One electron on the bare nuclei of uracil

The 12 nuclei of C₄H₄N₂O₂ are fixed by this idealized Z-matrix, in bohr and degrees:
O1
C2 O1 2.3
C3 C2 2.8 O1 121
C4 C3 2.5 C2 118.5 O1 180
N5 C4 2.6 C3 121 C2 0
C6 N5 2.6 C4 123.5 C3 0
O7 C6 2.3 N5 122 C4 180
N8 C6 2.6 N5 115.5 C4 0
H9 C3 2.05 C2 117.5 O1 0
H10 C4 2.05 C3 122.5 C2 180
H11 N5 1.9 C4 120.5 C3 180
H12 N8 1.9 C2 117.5 O1 0
One nonrelativistic electron in ℝ³ has H = −½Δ − Σ Zᵢ/rᵢ in atomic units. We enclose the deepest levels of this ion, C₄H₄N₂O₂⁵⁷⁺.

Bounds are rounded outwards (lower ones down, upper ones up). Percentages come from the printed numbers.

Near a nucleus Z, the other 11 attract by Φ + U₁ + U₂ + …, where the multipole Uₗ has the angular mean square (Mₗrˡ)²/(2l+1), so M₁ is the field. Its 1s level should be near e = −Z²/2 − Φ. Distances are shown rounded, but all sums use them unrounded.
O1: Φ = 6/2.3 + 6/4.45 + 6/6.65 + 7/7.48 + 6/6.67 + 8/8.56 + 7/4.26 + 1/4.93 + 1/8.41 + 1/9.38 + 1/4.67 ≈ 9.917, so e ≈ −41.917. The fields, 1.1 from C2, 0.39 from N8, 0.30 from C3, 0.14 from C4 and 7 more, combine to M₁ = 2.27; M₂ = 0.650 and M₃ = 0.231.
C2: Φ = 8/2.3 + 6/2.8 + 6/4.56 + 7/5.18 + 6/4.57 + 8/6.67 + 7/2.57 + 1/4.16 + 1/6.48 + 1/7.08 + 1/3.83 ≈ 14.324, so e ≈ −32.324. The fields, 1.5 from O1, 1.1 from N8, 0.77 from C3, 0.29 from C4 and 7 more, combine to M₁ = 0.529; M₂ = 0.889 and M₃ = 0.432.
C3: Φ = 8/4.45 + 6/2.8 + 6/2.5 + 7/4.44 + 6/5.32 + 8/7.62 + 7/4.58 + 1/2.05 + 1/3.99 + 1/6.15 + 1/6.30 ≈ 12.685, so e ≈ −30.685. The fields, 0.96 from C4, 0.77 from C2, 0.40 from O1, 0.36 from N5 and 7 more, combine to M₁ = 1.68; M₂ = 0.575 and M₃ = 0.249.
C4: Φ = 8/6.65 + 6/4.56 + 6/2.5 + 7/2.6 + 6/4.58 + 8/6.68 + 7/5.16 + 1/4.02 + 1/2.05 + 1/3.92 + 1/7.06 ≈ 12.611, so e ≈ −30.611. The fields, 1.0 from N5, 0.96 from C3, 0.29 from C2, 0.29 from C6 and 7 more, combine to M₁ = 1.82; M₂ = 0.606 and M₃ = 0.295.
N5: Φ = 8/7.48 + 6/5.18 + 6/4.44 + 2×6/2.6 + 8/4.29 + 7/4.40 + 1/6.35 + 1/3.96 + 1/1.9 + 1/6.12 ≈ 12.752, so e ≈ −37.252. The fields, 0.89 from C4, 0.89 from C6, 0.44 from O7, 0.36 from N8 and 7 more, combine to M₁ = 1.60; M₂ = 0.613 and M₃ = 0.268.
C6: Φ = 8/6.67 + 6/4.57 + 6/5.32 + 6/4.58 + 2×7/2.6 + 8/2.3 + 1/7.37 + 1/6.37 + 1/3.83 + 1/3.87 ≈ 14.624, so e ≈ −32.624. The fields, 1.5 from O7, 1.0 from N5, 1.0 from N8, 0.29 from C2 and 7 more, combine to M₁ = 0.499; M₂ = 0.909 and M₃ = 0.467.
O7: Φ = 8/8.56 + 6/6.67 + 6/7.62 + 6/6.68 + 7/4.29 + 6/2.3 + 7/4.30 + 1/9.67 + 1/8.25 + 1/4.66 + 1/4.73 ≈ 10.041, so e ≈ −42.041. The fields, 1.1 from C6, 0.38 from N5, 0.38 from N8, 0.14 from C2 and 7 more, combine to M₁ = 2.31; M₂ = 0.660 and M₃ = 0.233.
N8: Φ = 8/4.26 + 6/2.57 + 6/4.58 + 6/5.16 + 7/4.40 + 6/2.6 + 8/4.30 + 1/6.40 + 1/7.20 + 1/6.10 + 1/1.9 ≈ 13.435, so e ≈ −37.935. The fields, 0.91 from C2, 0.89 from C6, 0.44 from O1, 0.43 from O7 and 7 more, combine to M₁ = 1.42; M₂ = 0.686 and M₃ = 0.272.

Cutting space into disjoint balls and their exterior, with Neumann conditions, lowers every level. For a nucleus alone in a ball of radius d, the slopes of hydrogen's regular s and p solutions at Zd give floors, in units of Z²: O (d = 0.7) has its first two levels above −0.503×64 and −0.181×64; N (d = 0.8) has its first two levels above −0.503×49 and −0.181×49; C (d = 0.8) has its first two levels above −0.509×36 and −0.193×36; H (d = 0.5) has no level under −3.056. In C6's ball the others attract by at most Σ Z/(distance − 0.8) ≈ 8/5.87 + 6/3.77 + 6/4.52 + 6/3.78 + 2×7/1.8 + 8/1.5 + 1/6.57 + 1/5.57 + 1/3.03 + 1/3.07, which rounds up to 20.0. The exterior's potential is harmonic, so it is lowest on some ball's surface. For each ball, here are that attraction, the floors under its first two levels, and the floor under the potential on its surface.
ball | others | first | second | surface
O1 | 12.2 | −44.4 | −23.8 | −23.7
C2 | 19.5 | −37.9 | −26.5 | −27.0
C3 | 16.5 | −34.9 | −23.5 | −24.0
C4 | 16.6 | −35.0 | −23.6 | −24.1
N5 | 16.8 | −41.5 | −25.7 | −25.6
C6 | 20.0 | −38.4 | −27.0 | −27.5
O7 | 12.3 | −44.5 | −23.9 | −23.8
N8 | 17.7 | −42.4 | −26.6 | −26.5
H12 (the worst H) | 16.0 | −19.1 | – | −18.0
So at most 8 levels lie under ρ = −27.5, set by C6's surface, and the ground energy is at least −44.5, against −1682 for the united atom.

With that count, Temple's lower bound lies about σ²/(−27.5 − e) under the energy of a trial function with variance σ². A plain 1s has σ² ≈ M₁²/Z² + 9M₂²/2Z⁴ + 45M₃²/Z⁶. The factor 1 + Σ Uₗ(1/(lZ²) + r/((l+1)Z)), over l ≤ L, cancels those multipoles and gains about 9M₁²/4Z⁴ + 15M₂²/2Z⁶ + 525M₃²/8Z⁸.
O1: σ² ≈ 2.27²/64 + 0.650²/910 + 0.231²/5825 ≈ 0.081, and with every remainder bounded it is at most 0.081, costing 0.081/14.4 = 0.0056. Polarizing gains 0.0028 + 1.2×10⁻⁵ + 2.1×10⁻⁷, and leaves σ² ≤ 0.00076, 7.9×10⁻⁵, 6.4×10⁻⁵ for L = 1, 2, 3.
C2: σ² ≈ 0.529²/36 + 0.889²/288 + 0.432²/1037 ≈ 0.011, and with every remainder bounded it is at most 0.011, costing 0.011/4.82 = 0.0023. Polarizing gains 0.00049 + 0.00013 + 7.3×10⁻⁶, and leaves σ² ≤ 0.0032, 0.00024, 3.6×10⁻⁵ for L = 1, 2, 3.
C3: σ² ≈ 1.68²/36 + 0.575²/288 + 0.249²/1037 ≈ 0.080, and with every remainder bounded it is at most 0.081, costing 0.081/3.19 = 0.025. Polarizing gains 0.0049 + 5.3×10⁻⁵ + 2.4×10⁻⁶, and leaves σ² ≤ 0.0017, 0.00030, 0.00022 for L = 1, 2, 3.
C4: σ² ≈ 1.82²/36 + 0.606²/288 + 0.295²/1037 ≈ 0.093, and with every remainder bounded it is at most 0.094, costing 0.094/3.11 = 0.030. Polarizing gains 0.0058 + 5.9×10⁻⁵ + 3.4×10⁻⁶, and leaves σ² ≤ 0.0019, 0.00041, 0.00029 for L = 1, 2, 3.
N5: σ² ≈ 1.60²/49 + 0.613²/534 + 0.268²/2614 ≈ 0.053, and with every remainder bounded it is at most 0.054, costing 0.054/9.75 = 0.0055. Polarizing gains 0.0024 + 2.4×10⁻⁵ + 8.2×10⁻⁷, and leaves σ² ≤ 0.00086, 8.4×10⁻⁵, 4.9×10⁻⁵ for L = 1, 2, 3.
C6: σ² ≈ 0.499²/36 + 0.909²/288 + 0.467²/1037 ≈ 0.010, and with every remainder bounded it is at most 0.011, costing 0.011/5.12 = 0.0021. Polarizing gains 0.00043 + 0.00013 + 8.5×10⁻⁶, and leaves σ² ≤ 0.0033, 0.00028, 3.6×10⁻⁵ for L = 1, 2, 3.
O7: σ² ≈ 2.31²/64 + 0.660²/910 + 0.233²/5825 ≈ 0.084, and with every remainder bounded it is at most 0.085, costing 0.085/14.5 = 0.0059. Polarizing gains 0.0029 + 1.2×10⁻⁵ + 2.1×10⁻⁷, and leaves σ² ≤ 0.00079, 8.4×10⁻⁵, 6.9×10⁻⁵ for L = 1, 2, 3.
N8: σ² ≈ 1.42²/49 + 0.686²/534 + 0.272²/2614 ≈ 0.042, and with every remainder bounded it is at most 0.043, costing 0.043/10.4 = 0.0041. Polarizing gains 0.0019 + 3.0×10⁻⁵ + 8.4×10⁻⁷, and leaves σ² ≤ 0.00099, 6.9×10⁻⁵, 3.2×10⁻⁵ for L = 1, 2, 3.

Lehmann's method treats the 8 functions together: if (H−λ)(H−ρ) is negative on the span of m of them, m levels lie between λ and ρ. Terms between sites are bounded by Cauchy–Schwarz. This and Ritz's upper bounds take 1.4 s of interval arithmetic. The table has each level's enclosure without polarization, its widths before rounding as L grows, and the best enclosure.
level | near | L=0 | widths at L=1, 2, 3 | best | width/Φ
1 | O7 | [−42.0469, −42.0410] | 5×10⁻⁵, 5×10⁻⁶, 4×10⁻⁶ | [−42.043992, −42.043987] | 5×10⁻⁵%
2 | O1 | [−41.9229, −41.9172] | 5×10⁻⁵, 5×10⁻⁶, 4×10⁻⁶ | [−41.920071, −41.920066] | 5×10⁻⁵%
3 | N8 | [−37.9394, −37.9352] | 9×10⁻⁵, 6×10⁻⁶, 3×10⁻⁶ | [−37.937205, −37.937202] | 2×10⁻⁵%
4 | N5 | [−37.2571, −37.2515] | 9×10⁻⁵, 8×10⁻⁶, 4×10⁻⁶ | [−37.253972, −37.253966] | 5×10⁻⁵%
5 | C6 | [−32.6258, −32.6237] | 0.0006, 5×10⁻⁵, 8×10⁻⁶ | [−32.624353, −32.624343] | 7×10⁻⁵%
6 | C2 | [−32.3262, −32.3238] | 0.0007, 5×10⁻⁵, 9×10⁻⁶ | [−32.324500, −32.324490] | 7×10⁻⁵%
7 | C3 | [−30.711, −30.684] | 0.0005, 0.0001, 9×10⁻⁵ | [−30.69003, −30.68993] | 0.0008%
8 | C4 | [−30.641, −30.610] | 0.0006, 0.0002, 0.0001 | [−30.6168, −30.6166] | 0.002%

The O levels spread over at least 0.123, from O7 up to O1. The N levels spread over at least 0.683, from N8 up to N5. The C levels spread over at least 2.00, from C6 up to C4. To more digits C4's e is in [−30.6108920, −30.6108919], so level 8 lies between 0.00570 and 0.00591 below it. The balls' −44.5 was 5.8% too low.